Grand potential of free fermions on a three-dimensional net with coordination 5 and 6 at T = 1

The infinite net has sites A, B and C in each cell (r₁,r₂,r₃). The bonds are A–A(0,0,1), A–B(−1,0,0), A–C, A–C(0,−1,−1), B–B(0,1,0), B–B(0,0,1), B–C, C–C(0,1,0) and their translates, where a bare letter means cell 0. Spinless fermions hop with the one-particle matrix h, whose elements are −1 on every bond, at zero chemical potential. With Boltzmann's constant 1, bound W = −T ln 2 − Ω, where Ω is the grand potential per site.

Bounds are rounded outwards (lower ones down, upper ones up), and the gaps between them come from the printed numbers.

Over h's eigenvalues ε, Ω = ⟨ε⟩/2 − T⟨ln 2cosh(ε/2T)⟩. So W is the mean of g(x) = ln cosh((1/2)√x) over the spectrum of x = h². As a sum of T ln(1 + x/ν²) over Matsubara frequencies ν, g has derivatives of alternating sign. The absolute entries of h map the site weights (2, 3, 2) to (11, 16, 11), at most 11/2 times as much, so x ≤ 121/4.

Summing the squares in a row of hᵏ gives the diagonal of h²ᵏ.
At A and C, h²: 5×1² = 5; h⁴: 5² + 4×2² + 13×1² = 54; h⁶: 12² + 2×11² + 2×10² + 2×5² + 4×4² + 4×3² + 16×2² + 14×1² = 814; h⁸: 54² + 2×35² + 2×32² + 2×27² + 4×23² + 4×19² + 3×18² + 2×12² + 2×9² + 4×8² + 2×7² + 6×6² + 8×5² + 4×4² + 20×3² + 11×2² + 14×1² = 14926.
At B, h²: 6×1² = 6; h⁴: 6² + 8×2² + 12×1² = 80; h⁶: 4×14² + 2×12² + 8×4² + 16×3² + 8×2² + 12×1² = 1388; h⁸: 80² + 2×42² + 2×40² + 4×35² + 4×27² + 4×25² + 4×23² + 4×9² + 8×8² + 20×6² + 16×4² + 16×3² + 12×1² = 27528.

For k = 0, 1, …, the moments mₖ = ⟨xᵏ⟩ begin 1, 16/3, 188/3, 3016/3, 57380/3, 1205696/3, 26961296/3, 628845968/3. The means of (121/4 − x)xᵏ begin 299/12, 296/3, 2671/3, 33854/3, 176683, 3170336.

A Gauss, Radau or Lobatto rule replaces the spectrum by a few weighted nodes with the same moments up to order K, fixing none, one or both ends of x's range as nodes. The others are the roots of a polynomial that is orthogonal under the weight which vanishes at those ends. The rule integrates a Hermite interpolant of g, whose remainder has one sign, so rules with a node at 0 give lower bounds and the others upper bounds.
K = 1: Lobatto gives (299/363) g(0) + (64/363) g(121/4), so W ≥ 0.363.
   Gauss gives g(16/3), so W ≤ 0.557.
K = 2: Radau gives (77/141) g(0) + (64/141) g(47/4), so W ≥ 0.477.
   Radau gives 0.9478 g(1184/299) + 0.05224 g(121/4) ≈ 0.4075 + 0.1077, so W ≤ 0.516.
K = 3: Lobatto gives 0.4622 g(0) + 0.51513 g(2671/296) + 0.022645 g(121/4) ≈ 0 + 0.44158 + 0.04667, so W ≥ 0.4882.
   Gauss, from the roots of 77x² − 1510x + 3228, gives 0.80365 g(2.442) + 0.19635 g(17.17) ≈ 0.2238 + 0.2738, so W ≤ 0.4976.
K = 4: Radau, from the roots of 269x² − 7314x + 35233, gives 0.371309 g(0) + 0.533326 g(6.2572) + 0.0953652 g(20.932) ≈ 0 + 0.3394 + 0.1530, so W ≥ 0.4924.
   Radau, from the roots of 448165x² − 6959882x + 11546172, gives 0.72371 g(1.8886) + 0.26439 g(13.641) + 0.011898 g(121/4) ≈ 0.1589 + 0.3115 + 0.0245, so W ≤ 0.4949.
K = 5: Lobatto, from the roots of 262413x² − 6042770x + 24515233, gives 0.3348 g(0) + 0.52491 g(5.2571) + 0.133917 g(17.7706) + 0.006414 g(121/4) ≈ 0 + 0.28842 + 0.19140 + 0.01322, so W ≥ 0.49304.
   Gauss, from the roots of 117741x³ − 3982610x² + 30742657x − 32752896, gives 0.604052 g(1.26491) + 0.337671 g(9.56265) + 0.0582769 g(22.9976) ≈ 0.090863 + 0.303034 + 0.099821, so W ≤ 0.49372.

Gaps are relative to the last row's midpoint, W ≈ 0.493, and K = 9 is skipped.
K | W ≥ | W ≤ | gap/W
6 | 0.49332 | 0.49352 | 0.041%
7 | 0.493375 | 0.493432 | 0.012%
8 | 0.493399 | 0.493417 | 0.0037%
10 | 0.4934064 | 0.4934080 | 0.00032%
11 | 0.49340683 | 0.49340730 | 9.5×10⁻⁵%
These rules and 14 exact moments took 0.3 s. The high-temperature series begins 2/3 − 47/144 + 377/1080 − 48773/96768 ≈ 0.1853, with growing terms from the second on. Over a range of T, K = 8 gives:
T | W ≥ | W ≤
4 | 0.161879 | 0.161880
2 | 0.300653 | 0.300654
1 | 0.493399 | 0.493417
1/2 | 0.6791 | 0.6806
1/4 | 0.802 | 0.816

Now reverse the hopping's sign on the A–C(0,−1,−1) bonds.
At A and C, h²: 5×1² = 5; h⁴: 5² + 2×2² + 13×1² = 46; h⁶: 12² + 2×9² + 2×8² + 4×3² + 12×2² + 16×1² = 534.
At B, h²: 6×1² = 6; h⁴: 6² + 8×2² + 12×1² = 80; h⁶: 4×14² + 2×12² + 16×3² + 12×2² + 12×1² = 1276.
The moments become 1, 16/3, 172/3, 2344/3, 36580/3, 623456/3, …, first differing at m₂. With the same K for both models, it takes K = 4 to prove that this lowers Ω, by W ≥ 0.4983 against the old bound, W ≤ 0.4949.